Electron capture from B⁴⁺ (n = 3) into F⁸⁺ (n = 5)

An electron in ℝ³ has H = −½Δ − 9/r_A − 5/r_B in atomic units, with A and B fixed R apart. In ξ = (r_A+r_B)/R and η = (r_B−r_A)/R, the level 6gσ of FB¹³⁺ has axial angular momentum m = 0, one node in ξ and 4 nodes in η, and 7hσ has one more in η (the names are those of the united atom). How close do their energies E come for 11 ≤ R ≤ 18?

Bounds are rounded outwards (lower ones down, upper ones up). Percentages and the tables' bounds on the gap come from the printed numbers.

A's n = 5 parabolic state with n₁ = 1, n₂ = 3 has E ≈ −81/50 − 5/R − 25/(3R²), and B's n = 3 state with n₂ = 1 has E ≈ −25/18 − 9/R + 324/(25R³). To order 1/R these uncertified curves meet at 4/(52/225) = 17.3, and with all their terms at 14.6. Their combinations have 3 + 1 = 4 or 5 nodes in η.

With E = −2p²/R², 2r_Ar_B(H−E) is the sum of X = −∂(ξ²−1)∂ + p²(ξ²−1) − 14Rξ on ξ > 1 and Y = −∂(1−η²)∂ + p²(1−η²) − 4Rη on |η| < 1. Both levels use X's second eigenvalue α, with Y's fifth or sixth β. Those never coincide, so 6gσ and 7hσ can't cross. As α + β grows with p and vanishes at a level, the level is above a trial energy exactly when α + β > 0 there. On Laguerre and Legendre series, X and Y are diagonal plus a sum of squares. Dropping the squares beyond a cut gives exact floors under α and β, and zeroing the coefficients beyond it gives ceilings.
At R = 14.6873 and p = 14.6873, 6gσ has α ≤ −134.6439 and β ≤ 134.6434, so α + β ≤ −0.0005, and 7hσ has α ≥ −134.6440 and β ≥ 134.6443, so α + β ≥ 0.0003. In Y, 215.7(1−η²) − 58.75η crests at η = −0.14 with the value 219.7, 85.1 above 6gσ's β ≈ 134.6, so the electron has to tunnel from B to A.

At 14.6873, cuts at N Laguerre and L Legendre terms give:
N | L | 6gσ | 7hσ | apart by at least | time
3 | 15 | [−2.11, −1.99] | [−2.02, −1.97] | overlap | 10 ms
3 | 17 | [−2.023, −1.999] | [−2.013, −1.996] | overlap | 10 ms
4 | 19 | [−2.00092, −1.99999] | [−2.00007, −1.99983] | overlap | 10 ms
4 | 21 | [−2.000085, −2.000000] | [−2.000067, −1.999985] | overlap | 20 ms
5 | 24 | [−2.0000082, −2.0000080] | [−1.9999937, −1.9999934] | 0.0000143 | 20 ms
6 | 27 | [−2.0000081, −2.0000080] | [−1.9999935, −1.9999934] | 0.0000145 | 20 ms

From 11 to 18 the two trade places. The last column has each one's probability (uncertified) of being on B's side of the crest in Y's potential.
R | 6gσ | 7hσ | gap ≤ | on B
11 | [−2.206, −2.205] | [−2.148, −2.147] | 0.059 | >0.99, <0.01
14.685 | [−2.000099, −2.000098] | [−2.000066, −2.000065] | 3.4×10⁻⁵ | 0.95, 0.05
14.6865 | [−2.000038, −2.000037] | [−2.000020, −2.000019] | 1.9×10⁻⁵ | 0.79, 0.21
14.6873 | [−2.00000804, −2.00000803] | [−1.99999345, −1.99999344] | 1.46×10⁻⁵ | 0.51, 0.49
14.688 | [−1.999985, −1.999984] | [−1.999968, −1.999967] | 1.8×10⁻⁵ | 0.24, 0.76
14.69 | [−1.999925, −1.999924] | [−1.999888, −1.999887] | 3.8×10⁻⁵ | 0.04, 0.96
18 | [−1.924, −1.923] | [−1.888, −1.887] | 0.037 | <0.01, >0.99

A table says nothing between its rows, but the product RE falls as R grows, by the virial theorem. So on a stretch [x, y] the gap is at least (y × 7hσ's floor at y − x × 6gσ's ceiling at x)/y. For instance,
on [17.68, 18], (17.68×1.929 − 18×1.888)/18 ≥ 0.00670;
on [17.39, 17.68], (17.39×1.935 − 17.68×1.897)/17.68 ≥ 0.00626;
on [17.13, 17.39], (17.13×1.94 − 17.39×1.906)/17.39 ≥ 0.00499;
on [14.687312, 14.687348], (14.687312×2.0000076 − 14.687348×1.9999918)/14.687348 ≥ 1.08×10⁻⁵;
on [14.687276, 14.687312], (14.687276×2.0000088 − 14.687312×1.9999931)/14.687312 ≥ 1.07×10⁻⁵;
on [14.68724, 14.687276], (14.68724×2.0000101 − 14.687276×1.9999943)/14.687276 ≥ 1.08×10⁻⁵;
on [11.16, 11.48], (11.16×2.193 − 11.48×2.123)/11.48 ≥ 0.00887;
on [11, 11.16], (11×2.205 − 11.16×2.139)/11.16 ≥ 0.0343.
220 stretches prove a gap of at least 1.00×10⁻⁵, 313 stretches (4.4 s) prove 1.35×10⁻⁵, and 474 stretches (6.6 s) prove 1.43×10⁻⁵. So the least gap is in [1.43×10⁻⁵, 1.46×10⁻⁵], which fixes it to 2.1%; its top end is 0.0011% of B⁴⁺'s n = 3 binding energy.

The slopes of the two series differ by 4/R² − 16.7/R³ − 38.9/R⁴ = 0.0124 at R = 14.7. With that, Landau–Zener theory (no bound) gives even odds of capture in one passage at the radial speed π(1.46×10⁻⁵)²/(2 ln 2 × 0.0124) = 3.9×10⁻⁸.